Diamagnetism and the Landau bound combined

A particle in the plane has H = Π² + V, where Π = p − A and ħ = 2m = 1. The field curl A is B = 6, and V = 3r⁴. Enclose its lowest energy E₀ over all angular momenta.

Bounds are rounded outwards (lower ones down, upper ones up). Gaps and percentages come from the rounded numbers as printed.

As [Π₁, Π₂] = iB, Π² − B is a square. By the diamagnetic inequality also Π² ≥ div W − W² for any radial field W, with div W = W′ + W/r. Mixing them in shares θ and 1 − θ gives H ≥ U = V + θB + (1 − θ)(div W − W²).

θ = 1 has U = 3r⁴ + 6, and so E₀ ≥ 6.

θ = 0 with W = r²/2 + 3r/2 has
  U = 3r⁴ + (−r⁴/4 − 3r³/2 − 9r²/4 + 3r/2 + 3) = 11r⁴/4 − 3r³/2 − 9r²/4 + 3r/2 + 3
  U − 3 = 11r⁴/4 − 3r³/2 − 9r²/4 + 3r/2 = r(r − 2/3)²(11r/4 + 7/6) + r(r − 23/24)² + 109r/1728 ≥ 0
so E₀ ≥ 3.

θ = 9/10 with W = 2r² + 7r/2 has
  U = 3r⁴ + (9/10)·6 + (1/10)(−4r⁴ − 14r³ − 49r²/4 + 6r + 7) = 13r⁴/5 − 7r³/5 − 49r²/40 + 3r/5 + 61/10
  U − 3253/540 = 13r⁴/5 − 7r³/5 − 49r²/40 + 3r/5 + 41/540 = (r − 2/3)²(13r²/5 + 31r/15 + 37/360) + (49/180)(r − 1/3)² ≥ 0
so E₀ ≥ 3253/540 > 6.0240.

Upper bound. Take A azimuthal, of size 3r. Radial states see the potential 3r⁴ + 9r². The state ψ = e^(−ar²/2) has ⟨rⁿ⁺²⟩/⟨rⁿ⟩ = (n + 2)/(2a), and kinetic energy a. So ⟨H⟩ = a + 6/a² + 9/a, which has a minimum near a = 3.52, and a = 7/2 gives E₀ ≤ 7/2 + 24/49 + 18/7 = 643/98 < 6.5613.

So 6.0240 ≤ E₀ ≤ 6.5613, a gap of 8.8% of ⟨Π²⟩ (6.08). Numerically (uncertified) E₀ ≈ 6.55379. On the same scale the lower bounds 6.0000, 3.0000 and 6.0240 miss it by 9.1%, 58% and 8.7%, and the upper by 0.12%.